Ising model on the spinel cation lattice, with J₁, J₂, J₄ and Y

The infinite spinel cation lattice has sites (1,1,−3), (3,−1,−1) of type A and (0,0,0), (2,2,0), (2,0,2), (0,2,2) of type B, repeated with periods (4,4,0), (4,0,4) and (0,4,4), with metric R² = x² + y² + z². Each site has a spin σ = ±1, and H = Σ J σᵢσⱼ + Σ Y σᵢσⱼσₖσₗ, counting each pair once, with couplings labelled by symmetry class. Y acts on every image of the tetrahedron (3,−1,−1), (0,0,0), (2,2,0), (2,0,2) (4/3 per site).

class | R² | example | pairs per site
1 | 8 | (0,0,0) to (2,2,0), B–B | 2
2 | 11 | (−3,1,1) to (0,0,0), A–B | 4
4 | 24 | (0,0,0) to (4,−2,2), B–B | 4

Bound the ground-state energy per site, E₀, for (J₁, J₂, J₄, Y) = (3, 2, 1, −1), (6, −1, 2, 3), (3, −3, 2, −1) and (5, 5, 5, 2).

With spatial averages C = ⟨σᵢσⱼ⟩ and U = ⟨σᵢσⱼσₖσₗ⟩, the energy per site is E = 2J₁C₁ + 4J₂C₂ + 4J₄C₄ + (4/3)YU. An inequality that holds in every state of a small cluster can be averaged over all the cluster's symmetry images. That makes it a linear constraint on these moments in any configuration, periodic or not. Below, a, b, c, … are the values on a cluster's sites, in order, and brackets give the classes of their pairs. Each step adds a constraint that the last optimum violates, and minimizes E again. The steps were picked from a wider search, with the final certificate known.

For (3, 2, 1, −1), E = 6C₁ + 8C₂ + 4C₄ − (4/3)U. Term by term, E ≥ −58/3 at the moments (C₁, C₂, C₄, U) = (−1, −1, −1, 1).
On the triangle a (0,0,0), b (−3,1,1), c (0,2,2) [ac in class 1; ab, bc in 2], ⟨(a+b+c)²⟩ = 3 + 2C₁ + 4C₂ ≥ 1, as the sum is odd, so L₁ = 1 + C₁ + 2C₂ ≥ 0. It was −2 at the last optimum; now linear programming gives E ≥ −34/3 at (−1, 0, −1, 1).
On the equilateral triangle a (−4,2,−2), b (0,0,0), c (−2,4,2) [all pairs in class 4], (a+b+c)² ≥ 1 gives L₂ = 1 + 3C₄ ≥ 0. It was −2; now E ≥ −26/3 at (−1, 0, −1/3, 1).
On (0,0,0), (2,2,0), (2,0,2) [all pairs in class 1], (a+b+c)² ≥ 1 gives L₃ = 1 + 3C₁ ≥ 0. It was −2; now E ≥ −22/3 at (−1/3, −1/3, −1/3, 1).
On a (0,−2,−2), b (3,−1,−1), c (0,0,0), d (2,2,0), e (2,0,2) [ac, cd, ce, de in 1; ab, bc, bd, be in 2; ad, ae in 4], ⟨(a+b+c+d+e)²⟩ = 5 + 8C₁ + 8C₂ + 4C₄ ≥ 1, so L₄ = 1 + 2C₁ + 2C₂ + C₄ ≥ 0. It was −2/3; now E ≥ −6 at (1/3, −2/3, −1/3, 1).
On the tetrahedron a (3,−1,−1), b (0,0,0), c (2,2,0), d (2,0,2), add these lines, whose means follow the arrows:
  −(bc + bd + cd) → −3C₁
  ab + ac + ad → 3C₂
  −3abcd → −3U
Over 2⁴ states the least sum is −3, so L₅ = 1 − C₁ + C₂ − U ≥ 0. It was −1; now E ≥ −5 at (−1/6, −1/6, −1/3, 1).
On a (0,−2,−2), b (3,−1,−1), c (0,0,0), d (2,2,0), e (2,0,2), add:
  2ac + cd + ce + de → 5C₁
  2ab + bc + bd + be → 5C₂
  2(ad + ae) → 4C₄
  −bcde → −U
Over 2⁵ states the least sum is −3, so L₆ = 3 + 5C₁ + 5C₂ + 4C₄ − U ≥ 0. It was −1; now E ≥ −14/3 at (−1/3, −1/3, 1/3, 1).
The certificate is E + 14/3 = (8/3)L₄ + L₅ + (1/3)L₆, in which no term is negative. From above, a search of periodic cells suggests σ = −1 only where x − y + z ≡ 3, 4, 5 mod 8 (6-site cell). Per cell 6 of 12, 18 of 24 and 12 of 24 pairs are antiparallel, and the moments are (0, −1/2, 0, 1/2), so E₀ = −14/3.
Relative to the ordering energy (a uniformly random configuration’s energy minus this one’s), 14/3, the gap went 314%, 143%, 86%, 57%, 29%, 7.1%, 0, and dropping one constraint reopens it to 11% (L₅) or 7.1% (L₆). Dropping just L₄ costs nothing.

For (6, −1, 2, 3), E = 12C₁ − 4C₂ + 8C₄ + 4U. With L₁ to L₆, E ≥ −44/3 at (−1/3, 1, −1/3, −1).
On (0,0,0), (−3,1,1), (−2,4,2) [ab, bc in 2; ac in 4], (a−b+c)² ≥ 1 gives L₇ = 1 − 2C₂ + C₄ ≥ 0. It was −4/3; now E ≥ −12 at (−1/3, 1/3, −1/3, −1).
On the sites of L₄, ⟨(a−b+c+d+e)²⟩ = 5 + 8C₁ − 8C₂ + 4C₄ ≥ 1, so L₈ = 1 + 2C₁ − 2C₂ + C₄ ≥ 0. It was −2/3; now E ≥ −32/3 at (−1/3, 0, −1/3, −1).
On the tetrahedron a (3,−1,−1), b (0,0,0), c (2,2,0), d (2,0,2) [bc, bd, cd in 1; ab, ac, ad in 2; abcd in U], ⟨(1−a)(1−b)(1−c)(1−d) + (1+a)(1+b)(1+c)(1+d)⟩ = 2 + 6C₁ + 6C₂ + 2U, so L₉ = 1 + 3C₁ + 3C₂ + U ≥ 0. It was −1; now E ≥ −28/3 at (−1/6, 1/6, −1/3, −1).
On the sites of L₆, add:
  2ac + cd + ce + de → 5C₁
  −(bc + bd + be) − 2ab → −5C₂
  2(ad + ae) → 4C₄
  bcde → U
Over 2⁵ states the least sum is −3, so L₁₀ = 3 + 5C₁ − 5C₂ + 4C₄ + U ≥ 0. It was −1; now E ≥ −116/15 at (−1/15, 1/15, −1/3, −1).
The certificate is E + 116/15 = (8/15)L₂ + (4/3)L₉ + (8/5)L₁₀ + (16/15)(1 + U). Take σ = +1 only at (1,1,−3), (−2,0,−2), (6,0,−2), (4,2,−2), (3,−1,−1), (0,0,0), (−2,6,0), (−3,1,1), (−6,0,2), (2,0,2), (−2,4,2), (−1,−1,3), (−2,2,4), (−2,0,6), with periods (8,4,−4), (8,−4,4), (4,8,4) (36-site cell). Per cell 44 of 72, 60 of 144 and 76 of 144 pairs are antiparallel, and the moments are (−2/9, 1/6, −1/18, −5/6), so −116/15 ≤ E₀ ≤ −64/9. The gap, (8/15)·(5/6) + (16/15)·(1/6) = 28/45, comes from L₂ = 5/6 and 1 + U = 1/6. The search did not close it.
Relative to the ordering energy, 64/9, the gap went 106%, 69%, 50%, 31%, 8.8%, and dropping one constraint widens it to 24% (L₂), 28% (L₉) or 31% (L₁₀). The simpler choice of σ = −1 only where z ≡ 2, 3 mod 4 (6-site cell) has moments (−1/3, 0, −1/3, 0), so the certificate's nonzero term is 1 + U = 1, and it lies (16/15)·1 = 16/15 above the lower bound.

For (3, −3, 2, −1), E = 6C₁ − 12C₂ + 8C₄ − (4/3)U. With L₁ to L₁₀, E ≥ −8 at (0, 1/3, −1/3, 1).
On the sites of L₉, ⟨(1−a)(1+b)(1+c)(1+d) + (1+a)(1−b)(1−c)(1−d)⟩ = 2 + 6C₁ − 6C₂ − 2U, so L₁₁ = 1 + 3C₁ − 3C₂ − U ≥ 0. It was −1; now E ≥ −20/3 at (0, 1/3, −1/3, 0).
On a (0,−2,−2), b (3,−1,−1), c (4,−4,0), d (0,0,0), e (2,2,0), f (4,−2,2), g (2,0,2), add:
  ad + de + eg + fg − cf → 3C₁
  −2(bd + bg) − 3(ab + be + bf) → −13C₂
  2(ae + ag + df + ef) + ac + cg → 10C₄
  af − cd → 0, in a further class 6′, with R² = 32
  bdeg → U
Over 2⁷ states the least sum is −7, so L₁₂ = 7 + 3C₁ − 13C₂ + 10C₄ + U ≥ 0. It was −2/3; now E ≥ −58/9 at (1/9, 1/3, −1/3, 1/3).
The certificate is E + 58/9 = (10/9)L₂ + (4/3)L₇ + (5/3)L₁₁ + (1/3)L₁₂. Take σ = −1 only where z ≡ 0 mod 6 (18-site cell). Per cell 16 of 36, 24 of 72 and 48 of 72 pairs are antiparallel, which matches the optimum, so E₀ = −58/9.
Relative to the ordering energy, 58/9, the gap went 24%, 3.4%, 0, and dropping one constraint reopens it to 17% (L₂), 5.5% (L₇), 24% (L₁₁) or 3.4% (L₁₂). For general couplings the multipliers are (6J₂ + 12J₄ − 2J₁ − 10Y)/9 on L₂, (−8J₁ − 6J₂ − 10Y)/3 on L₇, (J₁ − 2Y)/3 on L₁₁ and (J₁ + 2Y)/3 on L₁₂. Varying J₄ alone, the proof holds for J₄ ≥ 7/6. Below 7/6 the structure is beaten by σ = −1 only where x + y + z ≡ 0 mod 8 (6-site cell), with moments (0, 1/2, 0, −1/2).

For (5, 5, 5, 2), E = 10C₁ + 20C₂ + 20C₄ + (8/3)U. With L₁ to L₁₂, E ≥ −58/3 at (1, −1, −1/3, −1).
On the sites of L₇, (a+b+c)² ≥ 1 gives L₁₃ = 1 + 2C₂ + C₄ ≥ 0. It was −4/3; now E ≥ −40/3 at (0, −1/3, −1/3, 0).
On the sites of L₁₂, add:
  ad + de + eg + fg − cf → 3C₁
  3(ab + be + bf) + 2(bd + bg) → 13C₂
  2(ae + ag + df + ef) + ac + cg → 10C₄
  af − cd → 0, in class 6′
  −bdeg → −U
Over 2⁷ states the least sum is −7, so L₁₄ = 7 + 3C₁ + 13C₂ + 10C₄ − U ≥ 0. It was −2/3; now E ≥ −118/9 at (1/9, −1/3, −1/3, −1/3).
The certificate is E + 118/9 = (40/9)L₂ + 3L₉ + (10/3)L₁₃ + (1/3)L₁₄. Take σ = +1 only where z ≡ 0, 2 mod 6 (18-site cell). Per cell 16 of 36, 48 of 72 and 48 of 72 pairs are antiparallel, which matches the optimum, so E₀ = −118/9.
Relative to the ordering energy, 118/9, the gap went 47%, 1.7%, 0, and dropping one constraint reopens it to 36% (L₂), 22% (L₉), 6.8% (L₁₃) or 1.7% (L₁₄). For general couplings the multipliers are (12J₄ + 10Y − 2J₁ − 6J₂)/9 on L₂, (J₁ + 2Y)/3 on L₉, (6J₂ + 10Y − 8J₁)/3 on L₁₃ and (J₁ − 2Y)/3 on L₁₄. Varying Y alone, the proof holds for 1 ≤ Y ≤ 5/2.

The searches whose results were kept took 2 s.